Weighted Anderson clusters for the spin-(1, ½) Heisenberg asymmetric sawtooth chain

Each cell n ∈ ℤ has spins aₙ and bₙ of lengths 1 and ½ (ħ = 1), and

H = Σₙ [−aₙ·bₙ + 0.5 bₙ·aₙ₊₁ + aₙ·aₙ₊₁].

Bound the ground-state energy per cell, e, by sharing each coupling among its copies in a finite cluster, equally and then optimally.

Gaps and percentage ranges come from the printed, rounded bounds, and the ranges are rounded outwards (lower ends down, upper ends up).

If the translates of K add up to H, then e is at least K's lowest level. All bounds are verified and rounded outwards. On the consecutive sites a₁, b₁, a₂, equal shares give

K = −a₁·b₁ + (1/2) b₁·a₂ + a₁·a₂.

For total spin ½, with a₁ + b₁ of length ½ or 3/2, the matrix is [[−1/6, −√2/6], [−√2/6, −31/12]]. The sectors of K begin at −(11 + √97)/8 ≈ −2.6061 for total spin ½ (2 multiplets), (1 − √145)/8 ≈ −1.380 for 3/2 (2) and 0.75 for 5/2 (1). So e ≥ −2.607.

On the consecutive sites a₁, b₁, a₂, b₂, a₃ (written a₁…a₃), equal shares give

K = −(1/2) (a₁·b₁ + a₂·b₂) + (1/4) (b₁·a₂ + b₂·a₃) + (1/2) (a₁·a₂ + a₂·a₃).

The sectors of K begin at −1.726 for total spin 0 (4 multiplets), −2.281 for 1 (9), −1.804 for 2 (8), −0.775 for 3 (4) and 0.75 for 4 (1). So e ≥ −2.281.

The lowest multiplet has ⟨b₁·a₂⟩ = −0.59 and ⟨b₂·a₃⟩ = −0.83; ⟨a₁·a₂⟩ = −1.427 and ⟨a₂·a₃⟩ = −1.441. To first order, moving part of a positive coupling to a copy with a higher mean raises the level. Optimizing and rounding gives

K = −0.5 a₁·b₁ − 0.5 a₂·b₂ + 0.5 b₁·a₂ + 0.5 a₁·a₂ + 0.5 a₂·a₃.

The sectors of K begin at −1.75 for total spin 0, −2.25 for 1, −1.957 for 2, −0.868 for 3 and 0.75 for 4. So e ≥ −2.25.

Matrix-product states of bond dimension χ give e ≤ −2.038 (χ = 2), −2.081 (χ = 4), −2.105 (χ = 8), −2.109 (χ = 16) and −2.111 (χ = 32 to 48). For 10 of the 16 clusters tried, picked by their results, the table has the lower bound with equal shares, that level's total spin, and the bound with optimized shares. A gap is the distance to −2.111 as a fraction of |e| ≈ 2.111.

cluster | spins | states | equal shares | total spin | gap | optimized | gap | time
a₁b₁a₂ | 3 | 18 | −2.607 | ½ | 23% | −2.607 | 23% | 0.01 s
a₁…b₂ | 4 | 36 | −2.607 | 0 | 23% | −2.607 | 23% | 0.01 s
a₁…a₃ | 5 | 108 | −2.281 | 1 | 8.1% | −2.25 | 6.6% | 0.02 s
a₁…b₃ | 6 | 216 | −2.245 | 3/2 | 6.3% | −2.202 | 4.3% | 0.04 s
a₁…a₄ | 7 | 648 | −2.259 | ½ | 7.0% | −2.195 | 4.0% | 0.1 s
a₁…b₄ | 8 | 1296 | −2.247 | 0 | 6.4% | −2.195 | 4.0% | 0.2 s
b₁…b₅ | 9 | 2592 | −2.227 | ½ | 5.5% | −2.185 | 3.5% | 0.4 s
a₁…a₅ | 9 | 3888 | −2.208 | 1 | 4.6% | −2.159 | 2.3% | 0.7 s
a₁…b₅ | 10 | 7776 | −2.186 | 3/2 | 3.6% | −2.150 | 1.8% | 1 s
b₁…b₆ | 11 | 15552 | −2.188 | 1 | 3.6% | −2.150 | 1.8% | 4 s

So −2.150 ≤ e ≤ −2.111. The lower bound comes from the row a₁…b₅, by a separate certificate that is not printed. The cluster b₁…b₅, which cuts a₁·b₁, a₁·a₂ on the left and b₅·a₆, a₅·a₆ on the right, leaves an optimized gap of 0.074, which is 1.5 times the 0.048 of a₁…a₅, which cuts b₀·a₁, a₀·a₁ on the left and a₅·b₅, a₅·a₆ on the right. On b₁…b₅ optimizing gains 0.042. With the rest kept equal, reweighting aₙ·bₙ alone recovers 12% of the unrounded gain; bₙ·aₙ₊₁ alone, 30%; aₙ·aₙ₊₁ alone, 34% (separate gains need not add up).

On a₁…b₅, the rounded shares below, listed from left to right, prove e ≥ −2.151. This cluster's −2.150 in the table above uses the shares before rounding. At the optimum, some state of the lowest level gives all copies of a term one mean. The means are uncertified.

term | copies' means at equal shares | new shares | common mean at the optimum | trial state
aₙ·bₙ | 0.49, 0.48, 0.48, 0.48, 0.45 | 0.1, −0.04, −0.37, −0.37, −0.32 | 0.484 | 0.484
bₙ·aₙ₊₁ | −0.63, −0.69, −0.64, −0.79 | 0.15, 0.2, 0.14, 0.01 | −0.682 | −0.679
aₙ·aₙ₊₁ | −1.51, −1.24, −1.26, −1.45 | 0.14, 0.33, 0.35, 0.18 | −1.324 | −1.288

The classical energy is −1.75, so fluctuations deepen it by 20.6 to 22.9%. Linear spin-wave theory gives −2.0891, above [−2.150, −2.111].

With coupling J on aₙ·aₙ₊₁, the cluster a₁…a₃ has these rounded best shares. The upper bounds use χ ≤ 16.

J | equal-share bound | shares of aₙ·bₙ | bₙ·aₙ₊₁ | aₙ·aₙ₊₁ | e ≥ | e ≤
0.25 | −1.231 | −0.38, −0.62 | 0.36, 0.14 | 0.12, 0.13 | −1.223 | −1.169
0.5 | −1.574 | −0.3, −0.7 | 0.4, 0.1 | 0.25, 0.25 | −1.559 | −1.476
1.5 | −3.005 | −0.1, −0.9 | 0.6, −0.1 | 0.75, 0.75 | −2.956 | −2.760
2 | −3.737 | 0, −1 | 0.75, −0.25 | 1, 1 | −3.671 | −3.420